Gap at charge neutrality of a Dirac cone in an oblique superlattice with plane group p1

In the infinite plane, H = σ·p + U + mσz with p = −i∇ and

U = −0.3 C₁ − 0.2 C₃
m = 0.1 − 0.3 C₂
C₁ = sin x
C₂ = cos y
C₃ = cos(x − y)

The coordinates are the phases of the reciprocal basis vectors b₁ and b₂, the second anticlockwise of the first, and energies are in units of ħ|b₁| times the cone's velocity. Reciprocal vectors G = (h, j) have integer entries, and |G|² = h² + 0.5hj + 1.5j². Number the bands in order as …, −1, 1, …, continuing from the bare cones. Bound Δ = min E₁(k) − max E₋₁(k). Γ is the point k = 0.

Bounds, including those on ‖W‖ and |k| below, are rounded outwards (lower ones down, upper ones up). Percentages and bounds on Δ come from the printed numbers.

Subdivision bounds the two entries of W = U + mσz: −0.6 ≤ 0.1 − 0.3 C₁ − 0.3 C₂ − 0.2 C₃ ≤ 0.8 and −0.8 ≤ −0.1 − 0.3 C₁ + 0.3 C₂ − 0.2 C₃ ≤ 0.6. So ‖W‖ ≤ 0.8.

H has no lowest level, so a truncated matrix A gives no bound by itself. In the window |E| < 0.64, and for |k| ≤ 0.723, an omitted wave keeps a margin d = |G| − 0.723 − 0.8 − 0.64. If every d is positive, the omitted block of H − E has an inverse between ±1/d, even while W is being switched on. So by the Schur complement, with N states kept, bands −1 and 1 lie between levels N/2 and N/2 + 1 of A − R and the same levels of A + R, where R = Σ W|p⟩⟨p|W/d over the omitted states. A bound counts only if it falls inside the window. Where a coarse search puts the edges:

states | least d | E₋₁ at (0, 0), in A | certified | E₁ at (0, 0), in A | certified
18 | (√4 − 0.723) − 1.44 ≈ −0.16 | −0.0843 | no bound | 0.0843 | no bound
46 | (√9 − 0.723) − 1.44 ≈ 0.84 | −0.08400 | [−0.08404, −0.08396] | 0.08400 | [0.08396, 0.08404]

In A, E₋₁ is too low with 18 states, and E₁ is too high with 18 states. The zone is a polygon with corners (14/23, −10/23), (9/23, 10/23), (9/23, −13/23), (−9/23, 13/23), (−9/23, −10/23) and (−14/23, 10/23).

k | bare cones | E₋₁ | E₁
(0, 0) | 0, 0 | [−0.085, −0.083] | [0.083, 0.085]
(1/2, 0) | −0.50, 0.50 | [−0.473, −0.471] | [0.470, 0.473]
(0, 1/2) | −0.61, 0.61 | [−0.433, −0.432] | [0.432, 0.433]
(1/2, −1/2) | −0.71, 0.71 | [−0.555, −0.554] | [0.553, 0.557]
(14/23, −10/23) | −0.72, 0.72 | [−0.532, −0.531] | [0.539, 0.544]
(9/23, 10/23) | −0.72, 0.72 | [−0.541, −0.540] | [0.530, 0.533]

A is affine in k. On a triangle, the top Ritz value of A + R in the centre's states up to band −1 is convex, and so greatest at a corner. Six triangles give E₋₁ ≤ −0.005:

corners | top Ritz value there
(0, 0), (−9/23, −10/23), (−14/23, 10/23) | −0.019, −0.328, −0.348
(0, 0), (−9/23, 13/23), (−14/23, 10/23) | −0.005, −0.505, −0.516
(14/23, −10/23), (−9/23, −10/23), (0, 0) | −0.408, −0.328, −0.013
(14/23, −10/23), (−9/23, 13/23), (0, 0) | −0.160, −0.043, −0.056
(14/23, −10/23), (9/23, −13/23), (−9/23, −10/23) | −0.462, −0.519, −0.235
(14/23, −10/23), (9/23, 10/23), (−9/23, 13/23) | −0.064, −0.497, −0.119

For E₁, add to A − R a large multiple of the projector on the centre's states up to band −1. By its rank, the least eigenvalue is still at most the level that bounds E₁. That is concave, and so least at a corner. Six triangles give E₁ ≥ 0.005:

corners | least eigenvalue there
(0, 0), (−9/23, −10/23), (−14/23, 10/23) | 0.019, 0.343, 0.338
(0, 0), (−9/23, 13/23), (−14/23, 10/23) | 0.005, 0.515, 0.508
(14/23, −10/23), (−9/23, −10/23), (0, 0) | 0.411, 0.334, 0.013
(14/23, −10/23), (−9/23, 13/23), (0, 0) | 0.154, 0.032, 0.056
(14/23, −10/23), (9/23, −13/23), (−9/23, −10/23) | 0.468, 0.510, 0.236
(14/23, −10/23), (9/23, 10/23), (−9/23, 13/23) | 0.056, 0.468, 0.114

Conversely, E₋₁ ≥ −0.08404 at Γ and E₁ ≤ 0.08404 there too, so Δ ≤ 0.16808. The slack is the distance to that, as a share of its size. Now bisect the worst cell repeatedly, each half keeping its parent's bound if that is better.

triangles | max E₋₁ ≤ | min E₁ ≥ | Δ ≥ | slack | time
6 + 6 | −0.005 | 0.005 | 0.010 | 94% | 43 ms
24 + 24 | −0.043 | 0.034 | 0.077 | 54% | 0.2 s
100 + 100 | −0.0832 | 0.0832 | 0.1664 | 1.0% | 1.1 s
400 + 400 | −0.08396 | 0.08396 | 0.16792 | 0.095% | 4.5 s

So 0.16792 ≤ Δ ≤ 0.16808. Discarding the cells whose bounds rule them out puts the maximum within 0.0082 of Γ and the minimum within 0.0082 of Γ, up to symmetry.